Bottom of the lowest band, from local energies, in a rhombohedral lattice with space group R3̄m

A particle in the infinite continuum has H = −∇² + V, where

V = −0.5 C₁ − 0.3 C₂
C₁ = cos(x + z) + cos(y − z) + cos(x − y − z)
C₂ = cos(x − 2z) + cos(y + 2z) + cos(x − y + 2z)

The coordinates are the phases bᵢ·r of the conventional cell's reciprocal basis, so ∇² = ∂x² + ∂x∂y + ∂y² + 0.75∂z², with energies in units of ħ²b₁²/2m. Reciprocal vectors G = (h, j, l) have integer entries with j + l − h divisible by 3, and |G|² = h² + hj + j² + 0.75l². Bound the least energy E₀, which is measured from V's mean.

Bounds are rounded outwards (lower ones down, upper ones up). Percentages come from the printed numbers.

Term by term, V ≥ v = −(0.5×3 + 0.3×3) = −2.4. To improve on E₀ ≥ −2.4, write H = (∇ + ∇S)†·(∇ + ∇S) + ε, with S real and periodic. Here ε = V + ∇²S − |∇S|² is the local energy of exp(−S). The first term is nonnegative and annihilates exp(−S), so min ε ≤ E₀ ≤ max ε (Barta).

Build S from C₁ and C₂. Each symmetrized wave C below has −∇²C = tC, so its coefficient in ∇Cᵢ·∇Cⱼ is that in CᵢCⱼ times (tᵢ + tⱼ − t)/2.

wave | t | size at most
C₁ | 1.75 | 3
C₂ | 4 | 3
C₃ = cos(2x − y) + cos(x − 2y) + cos(x + y) | 3 | 3
C₄ = cos(2x − z) + cos(2y + z) + cos(2x − 2y + z) | 4.75 | 3
C₅ = cos 3z | 6.75 | 1
C₆ = cos(2x + 2z) + cos(2y − 2z) + cos(2x − 2y − 2z) | 7 | 3
C₇ = [cos(2x − y) + cos(x − 2y) + cos(x + y)] cos 3z | 9.75 | 3
C₈ = cos(x + 4z) + cos(y − 4z) + cos(x − y − 4z) | 13 | 3
C₉ = cos(2x − 4z) + cos(2y + 4z) + cos(2x − 2y + 4z) | 16 | 3

C₁² = 3/2 + C₃ + C₂ + (1/2) C₆, so |∇C₁|² = 21/8 + (1/4) C₃ − (1/4) C₂ − (7/8) C₆
C₁C₂ = C₁ + (1/2) C₄ + (3/2) C₅ + C₇, so ∇C₁·∇C₂ = 2 C₁ + (1/4) C₄ − (3/4) C₅ − 2 C₇
C₂² = 3/2 + C₃ + C₈ + (1/2) C₉, so |∇C₂|² = 6 + (5/2) C₃ − (5/2) C₈ − 2 C₉

For S = s₁C₁ + s₂C₂, ε has mean −2.625 s₁² − 6 s₂², and its terms include C₁ times −0.5 − 1.75 s₁ − 4 s₁s₂ and C₂ times −0.3 − 4 s₂ + 0.25 s₁².

The coefficients −2/7 and −0.075 would make ∇²S cancel V. Tuned for a term-by-term estimate, S = −0.33 C₁ − 0.059 C₂ gives
ε = −0.3067485 − 0.00038 C₁ − 0.036775 C₂ − 0.0359275 C₃ − 0.009735 C₄ + 0.029205 C₅ + 0.0952875 C₆ + 0.07788 C₇ + 0.0087025 C₈ + 0.006962 C₉.
The waves add up to at most 0.8442 in size, so E₀ ≥ −1.151.

Tuned for the true minimum, S = −0.29 C₁ − 0.043 C₂ gives
ε = −0.2318565 − 0.04238 C₁ − 0.106975 C₂ − 0.0256475 C₃ − 0.006235 C₄ + 0.018705 C₅ + 0.0735875 C₆ + 0.04988 C₇ + 0.0046225 C₈ + 0.003698 C₉.
At (0, π, π/2), ε ≈ −0.527, and subdivision proves −0.562 ≤ ε ≤ 0.14 everywhere.

Since min ε is concave in S, it can be maximized numerically, and then proved by subdivision. The listed waves join S in order of their terms' sizes in the last ε above. The shortfall is measured from the upper end of −0.312919 ≤ E₀ ≤ −0.312918, which Ritz's method and a Schur complement give in 722 fully symmetric functions (the ground state is positive, so it has that symmetry).

waves in S | rounded coefficients of C₁, C₂ | E₀ ≥ | relative shortfall | time
C₁ and C₂ | −0.28, −0.043 | −0.561 | 79% | 60 ms
+ C₆, C₇ | −0.32, −0.058 | −0.408 | 30% | 0.6 s
+ C₃, C₄, C₅ | −0.32, −0.060 | −0.363 | 16% | 2.1 s
+ C₈, C₉ | −0.32, −0.060 | −0.362 | 16% (little gain) | 1.2 s
+ 9 more from the previous row's ε | −0.33, −0.064 | −0.3211 | 2.6% | 1.1 s
+ 18 more from the previous row's ε | −0.33, −0.065 | −0.31375 | 0.27% | 1.6 s

Add one wave to C₁ and C₂ and optimize again, for six of the seven others. C₆ with a rounded coefficient of 0.0030 gives E₀ ≥ −0.518 (removing 17% of the shortfall), C₇ with 0.0087 gives −0.492 (28%) and C₈ with 0.0014 gives −0.548 (5.2%). C₃, C₄ and C₅ each remove little or nothing.

Second-order perturbation theory gives −0.5²×(3/2)/1.75 − 0.3²×(3/2)/4 ≈ −0.2480, which is provably too high, by about 21% of |E₀|.